Two-electron density-matrix bounds for 1H-1,2,3-triazole (C₂H₃N₃), (12e, 11o)

The model geometry is planar Cs, with these bond lengths in Å: C1–C2 1.37; C1–N3 1.35; C2–N1 1.35; N1–N2 1.33; N2–N3 1.27; C1–H1 1.07; C2–H2 1.07; N1–H3 1.01. Angles: N1–C2–C1 104°, N3–C1–C2 108°, H2–C2–C1 133°, H1–C1–C2 130°, H3–N1–C2 129°. H is the Coulomb Hamiltonian of 12 electrons in the 11 natural orbitals of a ¹A′ CASSCF/cc-pVDZ solution, with 12 inner orbitals (12 a′) kept full. This finite model is defined by its integrals in double precision, and its lower bounds say nothing about the continuum.

Orbitals (Cs labels; main atomic weights):
1 (a′): σ(C1–C2, C2–N1); C2 2p 21%, C2 2s 21%, N1 2p 16%
2 (a′): σ(C1–H1); H1 1s 32%, C1 2p 29%, C1 2s 16%
3 (a″): π(C2–N1, N1–N2); N1 2p 65%, C2 2p 16%
4 (a′): σ(C1–C2, C2–N1); C2 2p 37%, C1 2p 26%, N1 2p 21%
5 (a″): π(C1–C2, C1–N3); C1 2p 48%, N3 2p 31%
6 (a″): π(N2–N3); N2 2p 42%, C2 2p 27%, N3 2p 24%
7 (a″): π*(C–N, N–N); N2 2p 40%, N3 2p 25%, N1 2p 20%
8 (a″): π*(C1–C2, C1–N3); C1 2p 45%, C2 2p 31%
9 (a′): σ*(C–C, C–N, C–H); C2 2s 27%, C1 2s 21%, H1 1s 16%
10 (a′): σ*(C1–C2, C2–N1); C2 2p 43%, N1 2p 16%, C1 2s 14%
11 (a′): σ*(C1–C2, C1–H1); C1 2p 42%, H1 1s 30%

The determinant Φ with occupations |22222200000⟩ lies at −240.7900 hartree. E is H's lowest singlet eigenvalue, in millihartree (mEh) from there, and −E will be called the correlation energy. How closely does each positivity condition bound E, and what does it forbid?

Energy bounds are rounded outwards (lower ones down, upper ones up). The gaps and percentages that follow come from the printed numbers, and are rounded down where marked ≥.

⟨H⟩ is linear in the one- and two-electron density matrices (the moments), so its minimum under conditions that every state obeys is a lower bound, here certified in interval arithmetic. The minimizing moments are called the optimum. With annihilators a, occupations n = a†a and their total N, ⟨B†B⟩ ≥ 0 for any linear combination B of monomials aa (D), a†a† (Q) or a†a (G). For aaa (T1) or a†aa (T2), the three-electron terms cancel in ⟨B†B + BB†⟩ ≥ 0. The moments are spin-invariant, and obey the sum rules ⟨X(N − 12)⟩ = ⟨XS_z⟩ = 0 for X = 1 or a†a. So the 12 electrons form 21 singlet and 45 triplet pairs, and the 10 holes 15 and 30. The 1,957 distinct moments fill blocks of these sizes.
operators | A′ | A″
D, Q, spin 0 | 36 | 30
D, Q, spin 1 | 25 | 30
G, spin 0 | 61 | 60
G, spin 1 | 61 | 60
T1, spin 1/2 | 220 | 220
T1, spin 3/2 | 80 | 85
T2, spin 1/2 | 666 | 665
T2, spin 3/2 | 300 | 305

H couples Φ by V = 108 mEh to a function with occupations |22222020000⟩ that lies Δ = 671 above it, so those two alone reach about Δ/2 − √(V² + Δ²/4) = −17. Full CI (30,592 ¹A′ functions) gives a state Ψ with the leading weights |22222200000⟩ 0.905, |22222020000⟩ 0.019, |22221111000⟩ 0.012, |22220202000⟩ 0.0086, |22022220000⟩ 0.0030, |22122111000⟩ 0.0028 and occupations 1.985, 1.982, 1.979, 1.977, 1.952, 1.928, 0.083, 0.057, 0.021, 0.019, 0.016. Ψ proves E ≤ −136.532 and is numerically exact, so a lower bound's gap to that is its own slack. Among cheaper upper bounds, CISD (256 functions) gives −126.8, CISDT (1,756 functions) gives −128.3 and CISDTQ (6,814 functions) gives −136.23.

In the ladder, Pauli caps each spin orbital at one electron. An eigenvalue is the least value of a condition's mean square over B with coefficients of norm 1, and the last column has those below −10⁻⁵ of the next two conditions, at each optimum.
conditions | E ≥ | gap | gap over −E | seconds | eigenvalues
D | −12149 | 12012.468 | 8798% | 2.3 | Q −5.0, G −30
D+Pauli | −8015 | 7878.468 | 5770% | 1.9 | Q −1.0, G −9.9
DQ | −1978 | 1841.468 | 1349% | 2.4 | G −4.0, T1 −0.50
DG | −176.6 | 40.068 | 29% | 2.6 | Q −0.051, T1 −0.052
DQG | −160.2 | 23.668 | 17% | 2.8 | T1 −0.0098, T2 −0.018
DQG+T1 | −145.43 | 8.898 | 6.5% | 7.6 | T2 −0.0055
DQG+T2 | −137.406 | 0.874 | 0.64% | 87 | T1 −0.00025
DQG+T1+T2 | −137.376 | 0.844 | 0.62% | 97 | –

D alone lets orbital 2 [σ(C1–H1)] hold 5.58 electrons, and Pauli closes 34% of the D gap.

The D+Pauli optimum violates Q, for example on orbitals 1, 4 [σ(C1–C2, C2–N1)]. For B = a†₁↑a†₄↑, B†B = (1−n₁↑)(1−n₄↑) = 1 − n₁↑ − n₄↑ + n₁↑n₄↑ has the rounded mean 0.000 in Ψ, but −0.952 in that optimum. In all, Q closes 77% of the D+Pauli gap. Imposing this inequality alone gives E ≥ −7874, or 2.3% of the gain from Q. All of Q on these 2 orbitals gives E ≥ −7531, or 8.0% of that gain.

The DQ optimum violates G, for example on orbitals 4 [σ(C1–C2, C2–N1)] and 5 [π(C1–C2, C1–N3)]. For B = a†₅↑a₄↑, B†B = n₄↑(1−n₅↑) = n₄↑ − n₄↑n₅↑ has the mean 0.023 in Ψ, but −0.848 in that optimum. In all, G closes 99% of the DQ gap. Imposing this inequality alone gives E ≥ −1974, or 0.2% of the gain from G. All of G on these 2 orbitals gives E ≥ −1972, or 0.3% of that gain.

The DG optimum violates Q, for example on orbitals 3 [π(C2–N1, N1–N2)], 6 [π(N2–N3)] and 7 [π*(C–N, N–N)]. Take B₁ = a†₇↑a†₇↓, B₂ = a†₆↑a†₆↓ and B₃ = a†₃↑a†₃↓.
rounded mean of | Ψ | DG
B₁†B₁ = (1−n₇↑)(1−n₇↓) = 1 − n₇↑ − n₇↓ + n₇↑n₇↓ | 0.947 | 0.936
B₂†B₂ = (1−n₆↑)(1−n₆↓) = 1 − n₆↑ − n₆↓ + n₆↑n₆↓ | 0.024 | 0.028
B₃†B₃ = (1−n₃↑)(1−n₃↓) = 1 − n₃↑ − n₃↓ + n₃↑n₃↓ | 0.004 | 0.009
B₁†B₂ = a₇↓a₇↑a†₆↑a†₆↓ = a†₆↑a†₆↓a₇↓a₇↑ | −0.139 | −0.162
B₁†B₃ = a₇↓a₇↑a†₃↑a†₃↓ = a†₃↑a†₃↓a₇↓a₇↑ | −0.055 | −0.096
B₂†B₃ = a₆↓a₆↑a†₃↑a†₃↓ = a†₃↑a†₃↓a₆↓a₆↑ | 0.008 | 0.005
For B = B₁ + 3B₂ + 3B₃, the last column gives ⟨B†B⟩ = 0.936 + 9×0.028 + 9×0.009 − 6×0.162 − 6×0.096 + 18×0.005 = −0.189, against 0.179 in Ψ. In all, Q closes 41% of the DG gap. Imposing this 3×3 block alone gives E ≥ −176.4, or 1.2% of the gain from Q. All of Q on these 3 orbitals gives E ≥ −174.1, or 15% of that gain.

The DQG optimum violates T1, for example on orbitals 3 [π(C2–N1, N1–N2)], 5 [π(C1–C2, C1–N3)], 6 [π(N2–N3)], 7 [π*(C–N, N–N)] and 8 [π*(C1–C2, C1–N3)]. Take B₁ = a₇↑a₅↑a₃↑ and B₂ = a₈↑a₆↑a₅↑ (braces are anticommutators).
rounded mean of | Ψ | DQG
{B₁†, B₁} = n₃↑n₅↑n₇↑ + (1−n₃↑)(1−n₅↑)(1−n₇↑) = 1 − n₃↑ − n₅↑ − n₇↑ + n₃↑n₅↑ + n₃↑n₇↑ + n₅↑n₇↑ | 0.0235 | 0.0222
{B₂†, B₂} = n₅↑n₆↑n₈↑ + (1−n₅↑)(1−n₆↑)(1−n₈↑) | 0.0040 | 0.0007
{B₁†, B₂} = −[n₅↑ + (1−n₅↑)]a†₃↑a†₇↑a₈↑a₆↑ = −a†₃↑a†₇↑a₈↑a₆↑ | 0.0053 | 0.0062
In the last column the cross term's size exceeds the Cauchy–Schwarz limit √(0.0222×0.0007) = 0.0039. For B = B₁ − 3B₂, ⟨B†B + BB†⟩ = 0.0222 + 9×0.0007 − 6×0.0062 = −0.0087, against 0.0277 in Ψ. In all, T1 closes 62% of the DQG gap. Imposing this 2×2 block alone gains next to nothing. All of T1 on these 5 orbitals gives E ≥ −157.9, or 16% of the gain from T1.

The DQG optimum violates T2, for example on orbitals 3 [π(C2–N1, N1–N2)], 5 [π(C1–C2, C1–N3)] and 7 [π*(C–N, N–N)]. Take B₁ = a†₅↓a₇↑a₃↑ and B₂ = a†₅↓a₇↑a₅↑.
rounded mean of | Ψ | DQG
{B₁†, B₁} = n₃↑(1−n₅↓)n₇↑ + (1−n₃↑)n₅↓(1−n₇↑) = n₅↓ − n₃↑n₅↓ + n₃↑n₇↑ − n₅↓n₇↑ | 0.0073 | 0.0095
{B₂†, B₂} = n₅↑(1−n₅↓)n₇↑ + (1−n₅↑)n₅↓(1−n₇↑) | 0.0055 | 0.0004
{B₁†, B₂} = [(1−n₅↓)n₇↑ − n₅↓(1−n₇↑)]a†₃↑a₅↑ = −(n₅↓ − n₇↑)a†₃↑a₅↑ | −0.0024 | −0.0041
In the last column the cross term's size exceeds the Cauchy–Schwarz limit √(0.0095×0.0004) = 0.0019. For B = B₁ + 2B₂, ⟨B†B + BB†⟩ = 0.0095 + 4×0.0004 − 4×0.0041 = −0.0053, against 0.0197 in Ψ. In all, T2 closes 96% of the DQG gap. Imposing this 2×2 block alone gains next to nothing. All of T2 on these 3 orbitals gains next to nothing.

T2 closes 91% of the DQG+T1 gap. Its eigenvalue −0.0055 at that optimum belongs to B = 0.26 a†₇↓a₈↓a₆↑ + 0.25 n₇↓a₆↑ + 0.25 n₇↑a₆↑ + 0.23 a†₇↑a₈↑a₆↑ + 0.23 n₅↓a₅↑ + …

The optima's moments, here and above, are uncertified. In this selection, n with no arrow counts both spins, and S is an orbital's spin.
rounded mean of | Ψ | DQG+T1+T2 | DQG+T1 | DQG | DQ
n₁ | 1.985 | 1.985 | 1.984 | 1.980 | 1.010
n₂ | 1.982 | 1.981 | 1.980 | 1.978 | 1.004
n₃ | 1.979 | 1.979 | 1.977 | 1.971 | 1.401
n₄ | 1.977 | 1.976 | 1.972 | 1.974 | 1.004
n₅ | 1.952 | 1.951 | 1.949 | 1.940 | 1.082
n₆ | 1.928 | 1.927 | 1.922 | 1.916 | 1.474
n₇ | 0.083 | 0.084 | 0.091 | 0.100 | 1.035
n₈ | 0.057 | 0.059 | 0.062 | 0.072 | 0.999
n₉ | 0.021 | 0.022 | 0.025 | 0.025 | 0.998
n₁₀ | 0.019 | 0.019 | 0.021 | 0.024 | 0.997
n₁₁ | 0.016 | 0.016 | 0.017 | 0.021 | 0.996
a†₇↑a†₇↓a₆↓a₆↑ | −0.139 | −0.139 | −0.140 | −0.146 | 0.007
a†₈↑a†₈↓a₅↓a₅↑ | −0.094 | −0.095 | −0.095 | −0.108 | −0.026
a†₇↑a†₇↓a₃↓a₃↑ | −0.055 | −0.054 | −0.058 | −0.057 | −0.001
S₆·S₈ | −0.010 | −0.009 | −0.009 | −0.013 | 0.210
S₅·S₇ | −0.009 | −0.009 | −0.011 | −0.016 | 0.004

So −137.376 ≤ E ≤ −136.532. CISD provably holds at least 126.8/160.2 ≥ 79.1% of the correlation energy by DQG, and 126.8/137.376 ≥ 92.3% by DQG+T1+T2.